Ground-state bootstrap of a double well coupled to a harmonic mode

On the whole of ℝ², with ħ = 1, H = ½(p_x² + p_y²) + V and
  V = (x² − 1)² − 0.1x + (y − x)².
Bound the ground energy E₀ on both sides.

Bounds, including derived ones, are rounded outwards (lower ones down, upper ones up). Widths and growth factors come from the printed numbers, and keep two significant digits.

Expanded, V = x⁴ − x² − 2xy + y² − 0.1x + 1. The partial derivatives of V are
  V_x = 4x³ − 2x − 2y − 0.1
  V_y = −2x + 2y
Stationarity, ⟨[H, O]⟩ = 0, gives
  O = xp_x: ⟨p_x²⟩ = 4⟨x⁴⟩ − 2⟨x²⟩ − 2⟨xy⟩ − 0.1⟨x⟩
  O = yp_y: ⟨p_y²⟩ = −2⟨xy⟩ + 2⟨y²⟩
  O = p_x: 4⟨x³⟩ − 2⟨x⟩ − 2⟨y⟩ − 0.1 = 0
  O = p_y: −2⟨x⟩ + 2⟨y⟩ = 0
So E₀ = ⟨ε⟩, with ε = 3x⁴ − 2x² − 4xy + 2y² − 0.15x + 1.

Every state has ⟨O†O⟩ ≥ 0, and the ground state also has ⟨O†[H, O]⟩ ≥ 0, as O cannot lower its energy. For O = ∂_x + W, with a polynomial W, these are ⟨P⟩ ≥ 0 and ⟨N⟩ ≥ 0, where
  P = xV_x + W² − W_x, N = ½V_xx − 2WV_x + 0.5|∇W|², and likewise in the other variables.

From below:
  O = ∂_x − 0.1 + 1.1x − 0.8y + 0.1x²: P₁ = 4.01x⁴ + 0.22x³ − 0.16x²y − 0.81x² − 3.76xy + 0.64y² − 0.52x + 0.16y − 1.09
  O = ∂_y − 0.1 − 0.8x + 1.1y + 0.1x²: P₂ = 0.01x⁴ − 0.16x³ + 0.22x²y + 0.62x² − 3.76xy + 3.21y² + 0.16x − 0.22y − 1.09
  ε − 0.5P₁ − 0.5P₂ = 0.99x⁴ − 0.03x³ − 0.03x²y − 1.905x² − 0.24xy + 0.075y² + 0.03x + 0.03y + 2.09
This equals 0.95 + vᵀGv, where the positive pivots of G's Gaussian elimination show that it is a sum of squares:
  v = (y, x², x, 1), G = [0.075, −0.015, −0.12, 0.015; −0.015, 0.99, −0.015, −1.05; −0.12, −0.015, 0.195, 0.015; 0.015, −1.05, 0.015, 1.14], pivots ≈ 0.075, 0.99, 0.0015, 0.023
Hence E₀ ≥ 0.95.

Give weight 1 to x and weight 2 to y and each momentum. Both conditions, for all O up to a total weight, and stationarity, for products of two such O, form a semidefinite program in the moments. Its least and greatest ⟨H⟩ bound E₀, and its duals are checked exactly. The width between the bounds is relative to the zero-point energy, E₀ − min V ≈ 1.87.

constraints | free moments | lower | upper | width | seconds
⟨V⟩ with position moments only | 8 | −0.1007 | none | — | 0.01
weight 2, without ⟨O†[H, O]⟩ ≥ 0 | 6 | 1.06 | none | — | 0.02
weight 2 (6 operators) | 7 | 1.06 | 2.00 | 0.50 | 0.03
weight 3 (10 operators) | 15 | 1.715 | 1.97 | 0.14 | 0.05
weight 4 (20 operators) | 24 | 1.76483 | 1.7736 | 0.0047 | 0.1
weight 5 (30 operators) | 42 | 1.765531 | 1.765644 | 6.0×10⁻⁵ | 0.4
weight 6 (50 operators) | 55 | 1.76556189 | 1.76556199 | 5.3×10⁻⁸ | 2

Trial states give E₀ ≤ 1.97 (Hartree product) and E₀ ≤ 1.76556190 (44 oscillator states a variable). The bootstrap's upper bound passes the first at weight 4.

With constraints left out at weight 4, each bound's distance from the opposite end of the best interval, [1.76556189, 1.76556190], grows by the factor in brackets:

restriction | lower | upper
momenta appear in no product | 1.691 (×100) | 1.99 (×28)
no product of two momenta | 1.7610 (×6.2) | 1.855 (×11)
⟨O†O⟩ only without momenta | 1.18 (×800) | 1.89 (×15)
no O of weight 4 acts on x | 1.718 (×65) | 1.97 (×25)
no O of weight 4 acts on y | 1.7610 (×6.2) | 1.853 (×11)

The same constraints bound other means. The further columns are uncertified.

mean of | certified at weight 4 | a loose optimum at weight 2, without ⟨O†[H, O]⟩ ≥ 0 | Hartree product state
x | [0.175, 0.201] | 0.012 | 0.59
y | [0.175, 0.201] | 0.012 | 0.59
x² | [0.564, 0.576] | 1.04 | 0.61
y² | [0.680, 0.696] | 1.09 | 0.70
xy | [0.380, 0.395] | 0.82 | 0.35
x⁴ | [0.695, 0.713] | 1.07 | 0.76
p_x² | [0.871, 0.893] | 0.59 | 1.05

The covariance of x and y is in [0.339, 0.365], so they are correlated. The variance of x is at least 0.523, so the dipole sum rule makes its polarizability at least 4 × 0.523² ≥ 1.094. The harmonic approximation min V + ½Σω, with min V ≈ −0.101 and ω ≈ 1.24, 3.28, gives 2.159, which is provably too high.